Certifying the spin gap of a Möbius ladder with 3 rungs in the attractive Hubbard model

The six sites have one orbital each, and the nine bonds are 1–2–3–4–5–6, 1–4, 1–6, 2–5 and 3–6. The Hamiltonian is H = −t Σ hᵢⱼ + U Σ nᵢ↑nᵢ↓, where hᵢⱼ = Σσ (c†ᵢσ cⱼσ + h.c.) hops along a bond. Here t = 1 and U = −4, so energies are in units of t.

For six electrons in this finite lattice model, E(S) is the lowest energy with total spin S. Which spin lies lowest, and by how much?

Bounds are rounded outwards (lower ones down, upper ones up, after a tiny safety margin that can shift even round values). Gaps and percentages come from the rounded numbers.

The one-electron levels are ±3 and 0 (four times), so six free electrons leave an open shell, with four in the four orbitals at 0. Lieb's theorem for attraction gives a singlet ground state, but not the size of the gap.

S | multiplets | free electrons | E(S) ≤ (numerical eigenvector)
0 | 175 | −6.00 | −15.634
1 | 189 | −6.00 | −12.791
2 | 35 | −6.00 | −9.566
3 | 1 | 0.00 | 0.001

The trial states suggest Δ = E(1) − E(0) ≈ 2.843, but a positive lower bound on Δ needs a lower bound on E(1) above −15.634. We minimize ⟨H⟩ over moments for which ⟨A†B⟩ is a positive semidefinite matrix, and verify the dual solution in interval arithmetic. The sector enters as ⟨A†Z⟩ = 0 for Z = Σnᵢ − 6 and the total Sᶻ − S and S⁺, which annihilate a multiplet's top state. Moments are averaged over particle–hole conjugation and the 72 permutations of the sites that preserve H. Rung 0 draws A and B from 1, cᵢσ, nᵢ, nᵢ↑nᵢ↓, cᵢ↑cᵢ↓ and the spins Sᵢ, and each later rung adds a family, all together with adjoints, spin-rotated images and i ↔ j.

rung | added | moments | seconds | E(0) ≥ | E(1) ≥ | Δ ≥ | Δ ≤
0 | – | 10 and 16 | 0.06 | −18.001 | −14.001 | 1.633 | 5.210
1 | nᵢ↓cᵢ↑ on the 6 sites | 12 and 20 | 0.05 | −16.325 | −13.501 | 2.133 | 3.534
2 | c†ⱼ↓cᵢ↑cᵢ↓ on the 9 bonds | 16 and 29 | 0.09 | −16.280 | −13.400 | 2.234 | 3.489
3 | nᵢcⱼ↑ on the 9 bonds | 21 and 38 | 0.1 | −15.719 | −13.154 | 2.480 | 2.928
4 | c†ᵢσ cⱼσ′ and cᵢσ cⱼσ′ on the 9 bonds | 26 and 47 | 0.2 | −15.719 | −13.069 | 2.565 | 2.928
5 | c†ₖ↓cᵢ↑cᵢ↓ on the 6 pairs i, k two bonds apart | 31 and 57 | 0.2 | −15.662 | −13.002 | 2.632 | 2.871
6 | nᵢcₖ↑ on the 6 pairs i, k two bonds apart | 32 and 62 | 0.2 | −15.654 | −12.933 | 2.701 | 2.863
7 | Sᶻᵢcⱼ↑ + S⁻ᵢcⱼ↓ on the 9 bonds | 39 and 77 | 0.2 | −15.653 | −12.929 | 2.705 | 2.862
8 | the spin-½ parts of c†cc, one factor per site, on the 18 connected triples | 49 and 108 | 1.1 | −15.635 | −12.818 | 2.816 | 2.844

Rung 0 is the first to prove Δ > 0, and the last bracket is 0.98% as wide as the expected gap. For the other spins, rung 0 without the condition on S⁺ gives E(S) ≥ −10.001 for all S ≥ 2. So the ground state is a singlet, and these bounds put every other spin at least 2.816 higher. Here the sectors are small enough for verified Cholesky factorizations of H − E. With the numerical eigenvectors they give −15.6347 ≤ E(0) ≤ −15.6346 and −12.7915 ≤ E(1) ≤ −12.7914, so 2.8431 ≤ Δ ≤ 2.8433. The differences of each rung's two lower bounds, 2.824, 2.880, 2.565, 2.650, 2.660, 2.721, 2.724 and 2.817 from rung 1 on, are only estimates. At rung 8, a rotation-invariant mixture with only ⟨S²⟩ ≥ 2 has 49 moments and gives E(1) ≥ −13.853, a loss of 1.035. Keeping Sᶻ = 1 but dropping the condition on S⁺ gives −12.818, with no loss at these digits.

Some uncertified moments at rung 8, beside the symmetry-averaged trial states', are:

moment | S = 0, optimum | S = 0, trial | S = 1, optimum | S = 1, trial
⟨Sᶻ₁⟩ | 0.000 | 0.000 | 0.167 | 0.167
⟨h₁₂⟩ | 0.584 | 0.584 | 0.606 | 0.610
electrons per orbital at −3.000 | 1.876 | 1.876 | 1.908 | 1.915
electrons per orbital at 0.000 | 1.000 | 1.000 | 1.000 | 1.000
electrons per orbital at 3.000 | 0.124 | 0.124 | 0.092 | 0.085

For other values of U the first rungs give these lower bounds on Δ.

U | E(0) ≤ | E(1) ≤ | difference | rung 1 | rung 2 | rung 3 | rung 4 | rung 5 | rung 6 | rung 7 | rung 8
−8 | −26.449 | −20.367 | 6.082 | 5.295 | 5.402 | 5.657 | 5.754 | 5.832 | 5.903 | 5.906 | 6.021
−2 | −10.605 | −9.240 | 1.365 | 0.875 | 0.945 | 1.130 | 1.187 | 1.226 | 1.283 | 1.288 | 1.359
1 | −5.238 | −5.222 | 0.016 | −0.258 | −0.256 | −0.193 | −0.192 | −0.131 | 0.007 | 0.012 | 0.015
2 | −4.605 | −4.551 | 0.054 | −0.413 | −0.407 | −0.297 | −0.294 | −0.194 | 0.029 | 0.045 | 0.053
4 | −3.634 | −3.491 | 0.143 | −0.523 | −0.508 | −0.347 | −0.336 | −0.218 | 0.083 | 0.117 | 0.141
8 | −2.449 | −2.222 | 0.227 | −0.426 | −0.400 | −0.246 | −0.222 | −0.141 | 0.143 | 0.178 | 0.226
16 | −1.407 | −1.211 | 0.196 | −0.201 | −0.183 | −0.086 | −0.073 | −0.046 | 0.127 | 0.144 | 0.195